One qubit and three modes with transverse and quadrature coupling

With Pauli matrices X, Y, Z and untruncated oscillators a, b and c, in units of a's quantum,
H = 1.5Z + a†a + 0.5b†b + 0.5c†c + X(a + a†) + 0.6X(b + b†) + [0.6iYc† + h.c.].
Bound the ground energy E from below, by sums of squares and by constraints on the ground state's moments.

Bounds are rounded outwards (lower ones down, upper ones up). Gaps and percentages come from the printed numbers, unless stated otherwise.

H is real and commutes with Z(−1)^(a†a + b†b + c†c). A Ritz state with up to 16 quanta gives E ≤ −2.19911, which is S ≈ 0.699 below the uncoupled level at −1.500. Dropping the squares A†A with A = X + a, 0.5A†A with A = 1.2X + b and 0.5A†A with A = 1.2iY + c leaves −2.44 + 1.5Z, so E ≥ −3.9400, a gap of 2.5 S.

Any other squares A†A may be dropped too, if what remains acts on the qubit alone. Letting A combine a, a†, b, b†, c, c† and qubit operators of the same symmetry gives −2.6022, closing 77% of that gap. Further terms in A, the best pair first, with the runners-up in brackets:
Za and Za†: −2.3415, 92% closed (in their place, the pair with Zb would reach about −2.3564 and that with Zc −2.3689).
Zb and Zb†: −2.2887, 95% closed (in their place, the pair with Zc would reach about −2.2970).
Zc and Zc†: −2.2741, 96% closed.

Pruned and rounded, such a certificate is H = R + Σ Qᵢⱼvᵢ†vⱼ, with Q positive semidefinite and given by its lower triangle:
v = (X, iY, a, a†, c, c†, Za, Za†, Zb, Zb†),
Q = [0.639; −0.778, 1.48; 0.256, −0.052, 0.305; 0.086, −0.107, −0.005, 0.036; −0.171, 0.331, −0.023, −0.034, 0.435; 0.171, −0.269, 0.034, 0.023, 0, 0.065; −0.161, 0.509, 0.028, 0.013, 0.023, −0.08, 0.625; −0.106, 0.149, −0.013, −0.028, 0.08, −0.023, 0.005, 0.034; −0.136, 0.424, 0.048, 0.003, 0.031, −0.086, −0.045, 0.014, 0.427; −0.136, 0.176, −0.003, −0.048, 0.086, −0.031, −0.014, 0.045, 0, 0.073].
Expanding reproduces H's terms with oscillators, for example:
Xa: 0.256 + 0.086 + 0.509 + 0.149 = 1
Xb: 0.424 + 0.176 = 0.6
iYc: −0.331 − 0.269 = −0.6
a†a: 0.305 + 0.036 + 0.625 + 0.034 = 1
b†b: 0.427 + 0.073 = 0.5
c†c: 0.435 + 0.065 = 0.5
iYa: 0.161 − 0.106 + 0.052 − 0.107 = 0
iYb: 0.136 − 0.136 = 0
Xc: −0.171 + 0.171 = 0
a²: −0.005 + 0.005 = 0
What remains is R = −2.327, so E ≥ −2.327. This short version closes 93% of the first gap.

Allowing every A that is linear in the oscillators is the same as minimizing ⟨H⟩ over moments of degree 2 with all ⟨A†A⟩ ≥ 0, and gives −2.2741. An eigenstate also has ⟨[H, O]⟩ = 0, which that optimum violates. Of the most violated cases, these four gain most, with shares from unrounded bounds:
[H, Xa] = −1 − Xa + 3iYa − 1.2(Zac − Zc†a) has the mean 0.18. Imposed alone, it closes 14% of what is left.
[H, Xb] = −0.6 − 0.5Xb + 3iYb − 1.2(Zbc − Zc†b) has the mean 0.16. Imposed alone, it closes 14% of what is left.
[H, iYb] = −0.6Z + 3Xb − 0.5iYb − 2(Zab + Za†b) − 1.2(Zb² + Zb†b) has the mean 0.17. Imposed alone, it closes 1.2% of what is left.
[H, iYa] = −Z + 3Xa − iYa − 2(Za² + Za†a) − 1.2(Zab + Zb†a) has the mean 0.15. Imposed alone, it closes under 1% of what is left.
A ground state has ⟨O†[H, O]⟩ ≥ 0 as well, since O cannot lower its energy. The cases that limit the fourth moments are
O = a²: ⟨2Xa†²a + 2a†²a²⟩ ≤ 0.
O = ab: ⟨0.6Xa†b†a + Xa†b†b + 1.5a†b†ab⟩ ≤ 0.
O = ac: ⟨0.6iYa†c†a + Xa†c†c + 1.5a†c†ac⟩ ≤ 0.
O = b²: ⟨1.2Xb†²b + b†²b²⟩ ≤ 0.
O = bc: ⟨0.6iYb†c†b + 0.6Xb†c†c + b†c†bc⟩ ≤ 0.
O = c²: ⟨1.2iYc†²c + c†²c²⟩ ≤ 0.

In the table O runs over the products whose commutator fits the degree, and ⟨Oᵢ†[H, Oⱼ]⟩ is a positive matrix.
constraints | moments | lower bound | gap/S | time
degree 2: squares | 31 | −2.2741 | 0.11 | 10 ms
and [H, O] | 31 | −2.2052 | 0.0087 | 20 ms
and O†[H, O] | 31 | −2.2052 | 0.0087 | 30 ms
degree 4: squares alone | 219 | −2.2741 | 0.11 | 0.1 s
and O†[H, O] for O = a², ab, ac, b², bc, c² | 219 | −2.2129 | 0.020 | 90 ms
and [H, O] | 219 | −2.2003 | 0.0017 | 0.1 s
and O†[H, O] | 219 | −2.19929 | 2.6e-4 | 0.3 s
Squares of degree 4 alone gain nothing, as their quartic terms cannot cancel. The solver's residuals are bounded with the ground state's ‖aᵏψ‖ ≤ 1, ‖bᵏψ‖ ≤ 1.2ᵏ and ‖cᵏψ‖ ≤ 1.2ᵏ, which follow from taking those powers for O. Maximizing ⟨H⟩ under the last row's constraints gives E ≤ −2.1920 with no trial state.

With ⟨H⟩ held below the Ritz bound, the sixth row encloses these moments of the equal mixture of ground states:
moment | first row's optimum (uncertified) | proved
⟨Z⟩ | −0.521 | [−0.58, −0.54]
⟨Xa⟩ | −0.719 | [−0.66, −0.61]
⟨Xb⟩ | −0.789 | [−0.72, −0.64]
⟨iYc⟩ | 0.151 | [0.13, 0.15]
⟨a²⟩ | 0.719 | [0.61, 0.66]
⟨a†a⟩ | 0.636 | [0.51, 0.58]
⟨b†b⟩ | 0.810 | [0.61, 0.73]
⟨c†c⟩ | 0.064 | [0.039, 0.050]